A donor in a prolate valley and a magnetic field

The masses along x, y and z are 1, 1 and 5. In effective atomic units H = ½(p_x + A_x)² + ½(p_y + A_y)² + 0.1p_z² − 1/r, with A = 0.1(−y, x, 0) for a field B = 0.2. Enclose E, the second level with L_z = m = 0 and even parity under z → −z, in the 3D continuum.

Bounds are rounded outwards (lower ones down, upper ones up). Gaps and percentages come from the printed numbers.

Without the attraction the spectrum starts at E₀ = 0.1, the lowest Landau level.

Lowering every inverse mass to 0.2 and dropping the harmonic term leaves a Coulomb level with n = 2, so E ≥ −1/(2·0.2·2²) ≥ −0.6250.

To prove E ≥ ε, show that H − ε has at most one negative eigenvalue. For a share t of the kinetic energy, write H − ε = [t(p² + λ²)/2 − 1/r] + W. The bracket is diagonal in the Sturmians, which are Coulomb functions with the common exponent λ and ⟨1/r⟩ = 1. Its entries are tλn − 1, with n = radial nodes + ℓ + 1, so only the first few are negative. W is a sum of squares ‖Xψ‖². Projecting each Xψ on a few Sturmians can only lower it, and leaves a finite matrix (Bazley–Fox).

Take t = 0.2, λ = 2 and ε = −0.3201, so that W = 0.4|p_x − ip_y − 0.1i(x − iy)|² + 0.001(x² + y²) + 0.0001 in this sector, where |X|² means X†X. Drop the last term, which is positive. Let c₁ to c₈ be ψ's coefficients on (nℓ) = 1s, 2s, 3s, 3d, 4s, 4d, 5s, 5d. The bracket is nonnegative on all others, and on these it gives
  −0.6c₁² − 0.2c₂² + 0.2c₃² + 0.2c₄² + 0.6c₅² + 0.6c₆² + c₇² + c₈².
Projected on n ≤ 3, the term in |p_x − ip_y − 0.1i(x − iy)|² adds
  0.4410(c₁ + (17√2/42)c₂ − 0.5983c₃ + 0.8822c₄ − 0.4093c₅ + 0.3821c₆ + 0.02028c₇ − 0.01697c₈)²
  + 0.4225(c₂ + 0.2183c₃ − 0.09051c₄ − 0.9454c₅ + 0.8863c₆ + 0.04402c₇ − 0.03683c₈)².
The term in x² + y² adds
  2.500e-4(c₁ − (3√2/2)c₂ + √3 c₃ − (√6/2)c₄ − (1/2)c₅ + (1/2)c₆)²
  + 6.250e-4(c₂ − √6 c₃ + (2√3/5)c₄ + (3√2/2)c₅ − (9√2/10)c₆ − (√10/5)c₇ + (√7/5)c₈)².
The sum has the diagonal −0.159, 0.369, 0.382, 0.547, 1.05, 0.997, 1.00, 1.00. Eliminating c₈ down to c₁ gives the pivots 1.00, 1.00, 0.997, 0.873, 0.528, 0.273, 0.022, −0.653. With only one negative pivot, E ≥ −0.3201.

Now every square is projected on n ≤ N + 1 and ℓ ≤ max ℓ + 1. The upper bound is Rayleigh–Ritz's on n ≤ N, with its own λ, and both are checked in interval arithmetic.
N | max ℓ | functions | λ | t | lower | upper | gap/binding | seconds, given λ
2 | 1 | 2 | 2 | 0.2 | −0.33 | −0.106 | 0.77 | 0.04
3 | 2 | 4 | 1.9 | 0.19 | −0.279 | −0.160 | 0.41 | 0.04
5 | 4 | 9 | 1.9 | 0.16 | −0.215 | −0.1846 | 0.10 | 0.04
7 | 6 | 16 | 1.9 | 0.15 | −0.1992 | −0.1907 | 0.029 | 0.04
10 | 9 | 30 | 3 | 0.063 | −0.1938 | −0.19191 | 0.0065 | 0.04
14 | 13 | 56 | 4 | 0.036 | −0.19258 | −0.192107 | 0.0016 | 0.05
20 | 17 | 108 | 5 | 0.023 | −0.19225 | −0.192124 | 4.3e-4 | 0.06
28 | 21 | 198 | 6 | 0.016 | −0.192162 | −0.1921268 | 1.2e-4 | 0.1
40 | 27 | 378 | 8 | 0.0091 | −0.1921362 | −0.1921271 | 3.1e-5 | 0.3
55 | 35 | 684 | 10 | 0.0058 | −0.1921301 | −0.1921272 | 9.9e-6 | 1
The binding energy obeys 0.2921272 ≤ E₀ − E ≤ 0.2921301, and relative gaps use its lower end. The earlier lower bounds fall short of the best upper one by 148% (heaviest mass) and 44% (the worked projection).

At N = 28 and ε = −0.192162, W = 0.492|p_x − ip_y − 0.1i(x − iy)|² + 0.00008(x² + y²) + 0.092p_z² + 0.002562. Without the term in |p_x − ip_y − 0.1i(x − iy)|², the bound is −3.6; without x² + y², the bound is −0.19261; without p_z², the bound is −0.57.

Keeping only the lowest angular momenta, at N = 28 and the same λ, with t searched afresh:
max ℓ | its weight in ψ at N = 55 (uncertified) | lower | upper
0 | 0.82035 | −0.52 | −0.111
2 | 0.14566 | −0.34 | −0.172
4 | 0.02963 | −0.237 | −0.1884
6 | 0.00387 | −0.19256 | −0.19157
8 | 4.3e-4 | −0.192207 | −0.192054

The best Ritz function's moments (uncertified) are ⟨1/r⟩ ≈ 0.495, ⟨x² + y²⟩ ≈ 5.51, ⟨z²⟩ ≈ 3.66, ⟨p_x² + p_y²⟩ ≈ 0.332 and ⟨p_z²⟩ ≈ 1.09.

Other levels, bounded the same way:
sector | level | lower | upper | level − E ≥ | ≤
m = 0, odd in z | 1 | −0.27569 | −0.27568 | −0.08357 | −0.08354
m = −1, even in z | 1 | −0.20070 | −0.20069 | −0.00858 | −0.00855
m = −1, odd in z | 1 | −0.10922 | −0.10921 | 0.08290 | 0.08293
m = 0, even in z | 1 | −0.78553 | −0.78551 | −0.59341 | −0.59337

Varying B:
B | E₀ | binding at least | at most
0.06 | 0.03 | 0.25173 | 0.25175
0.14 | 0.07 | 0.27734 | 0.27736
0.2 | 0.1 | 0.29212 | 0.29214
0.28 | 0.14 | 0.30834 | 0.30836